Rydberg blockade on a 26-site patch of the honeycomb lattice, at detuning Δ = 2

26 atoms sit on a triangular grid of spacing 1 (dots are empty):
 .   .   .   1   .   .
   2   3   .   4   .
 5   .   6   7   .   .
   8   9   .  10  11
12   .  13  14   .  15
  16  17   .  18  19
20   .  21  22   .   .
  23  24   .  25   .
 .   .   .  26   .   .
A radius of 1.3 blockades 31 pairs. No such pair may be doubly excited. In units of half the Rabi frequency, H = −Σ σˣᵢ − Δk on the allowed configurations, where k counts excited atoms and Δ = 2. Bound the lowest energy E₀.

Bounds, including those on Hψ/ψ, ⟨k⟩ and the cliques' levels, are rounded outwards (lower ones down, upper ones up). Widths come from the printed bounds.

Keeping the blockade only inside the cliques {1,4}, {2,5}, {3}, {6,7}, {8,12}, {9,13}, {10,14}, {11,15}, {16,17}, {18,19}, {20}, {21,22}, {23,24}, {25,26} enlarges the space, which can only lower the energy. Each clique is then a superatom whose drive grows as √size, with lowest level −(2 + √(4 + 4×2))/2 > −2.733 and −(2 + √(4 + 4×1))/2 > −2.415, so E₀ ≥ −12×2.733 − 2×2.415 = −37.626.

Off-diagonal elements are ≤ 0, so E₀ ≥ min Hψ/ψ for any ψ > 0 (Barta). The N(k) configurations with k excitations leave at most F(k) atoms free to be excited. Take ψ = 1.45ᵏ. Then Hψ/ψ (last column) is lowest for an excited set that leaves the most free:
k | N | F | −k/1.45 − 2k − 1.45F ≥
0 | 1 | 26 | −37.7
1 | 26 | 24 | −37.49
2 | 294 | 22 | −37.28
3 | 1904 | 19 | −35.62
4 | 7825 | 17 | −35.41
5 | 21,361 | 15 | −35.2
6 | 39,397 | 13 | −34.99
7 | 48,991 | 12 | −36.23
8 | 40,368 | 10 | −36.02
9 | 21,398 | 8 | −35.81
10 | 7060 | 6 | −35.6
11 | 1436 | 4 | −35.39
12 | 194 | 3 | −36.63
13 | 19 | 1 | −36.42
14 | 1 | 0 | −37.66
So this ψ gives E₀ ≥ −37.70. From above, ψ = 3.9ᵏ weights the rows by N×15.21ᵏ, mostly k = 10 (3.6%), k = 11 (11.2%), k = 12 (22.9%), k = 13 (34.2%) and k = 14 (27.3%). The unrounded weights give ⟨k⟩ ≥ 12.679, so E₀ ≤ −(2 + 2/3.9)⟨k⟩ ≤ −31.86.

Now let ψ be any function of k. Barta gives E₀ ≥ −35.95 if every ratio r(k) = ψ(k+1)/ψ(k) has F(k)r(k) ≤ 35.95 − 2k − k/r(k−1). Rounding each down:
  r(0) = 35.95/26 → 1.382
  r(1) = (35.95 − 2 − 1/1.382)/24 → 1.384
  r(2) = (35.95 − 4 − 2/1.384)/22 → 1.386
  r(3) = (35.95 − 6 − 3/1.386)/19 → 1.462
  r(4) = (35.95 − 8 − 4/1.462)/17 → 1.483
  r(5) = (35.95 − 10 − 5/1.483)/15 → 1.505
  r(6) = (35.95 − 12 − 6/1.505)/13 → 1.535
  r(7) = (35.95 − 14 − 7/1.535)/12 → 1.449
  r(8) = (35.95 − 16 − 8/1.449)/10 → 1.442
  r(9) = (35.95 − 18 − 9/1.442)/8 → 1.463
  r(10) = (35.95 − 20 − 10/1.463)/6 → 1.519
  r(11) = (35.95 − 22 − 11/1.519)/4 → 1.677
  r(12) = (35.95 − 24 − 12/1.677)/3 → 1.598
  r(13) = (35.95 − 26 − 13/1.598)/1 → 1.814
and finally 35.95 − 28 − 14/1.814 ≈ 0.23 ≥ 0. This is a tridiagonal eigenproblem with squared off-diagonals (k+1)F(k) = 26, 48, 66, 76, 85, 90, 91, 96, 90, 80, 66, 48, 39, 14. Rayleigh's upper bound replaces F(k) by its mean (k+1)N(k+1)/N(k), giving 26, 2²×294/26 ≈ 45.2, 3²×1904/294 ≈ 58.3, 4²×7825/1904 ≈ 65.8, 5²×21361/7825 ≈ 68.2, 6²×39397/21361 ≈ 66.4, 7²×48991/39397 ≈ 60.9, 8²×40368/48991 ≈ 52.7, 9²×21398/40368 ≈ 42.9, 10²×7060/21398 ≈ 33.0, 11²×1436/7060 ≈ 24.6, 12²×194/1436 ≈ 19.5, 13²×19/194 ≈ 16.6, 14²×1/19 ≈ 10.3.

Or each excited atom brings its own factor:
atoms | neighbours | factor | true occupation ≈
1, 26 | 1: {4} | 1.73 | 0.85
2, 23 | 2: {3,5} | 0.99 | 0.003
3, 24 | 3: {2,6} | 1.73 | 0.85
4, 25 | 4: {1,7} | 0.99 | 0.003
5, 20 | 5: {2,8} | 1.73 | 0.85
11, 19 | 11: {10,15} | 1.73 | 0.85
12 | 12: {8,16} | 1.73 | 0.85
15 | 15: {11,19} | 0.99 | 0.003
6, 21 | 6: {3,7,9} | 0.99 | 0.0002
7, 22 | 7: {4,6,10} | 1.73 | 0.84
8, 16 | 8: {5,9,12} | 0.99 | 0.0001
9, 17 | 9: {6,8,13} | 1.73 | 0.85
10, 18 | 10: {7,11,14} | 0.99 | 0.0002
13 | 13: {9,14,17} | 0.99 | 0.0001
14 | 14: {10,13,18} | 1.73 | 0.85
Of the 190,275 configurations, none is worse than the first of these three:
  {2,4,6,8,10,13,15,16,18,21,23,25} excited, none free: −24 − 12/0.99 ≥ −36.122
  none excited, all free: −14×1.73 − 12×0.99 ≥ −36.100
  {1,3,5,7,9,11,12,14,17,19,20,22,24,26} excited, none free: −28 − 14/1.73 ≥ −36.093
So E₀ ≥ −36.122, against −37.70 with one factor.

Barta's and Rayleigh's bounds, each optimized separately, with parameters counted after symmetry and widths relative to the 5.8447 that driving provably gains below −28:
  ψ(k), from the two tridiagonal eigenvalues (14 parameters): [−35.9416, −31.8843], 69%
  a factor per excited atom (15 parameters, 2 s): [−36.0997, −33.8426], 39%
  × a function of k (28 parameters, 3 s): [−35.0268, −33.8428], 20%
  × a factor per free atom (42 parameters, 14 s): [−33.8789, −33.8447], 0.59%
  × pair factors at distance 2 in the blockade graph (61 parameters, 15 s): [−33.8590, −33.8447], 0.24%
  eigenvector (all 190,275 configurations, 0.7 s): [−33.8448, −33.8447]

Elsewhere ψ(k) gives [−5.82, −5.53] at Δ = −4, [−18.06, −15.08] at Δ = 0 and [−280.71, −280.51] at Δ = 20. For large Δ the ends approach −14Δ − 14/Δ and −14Δ − 10.3/Δ.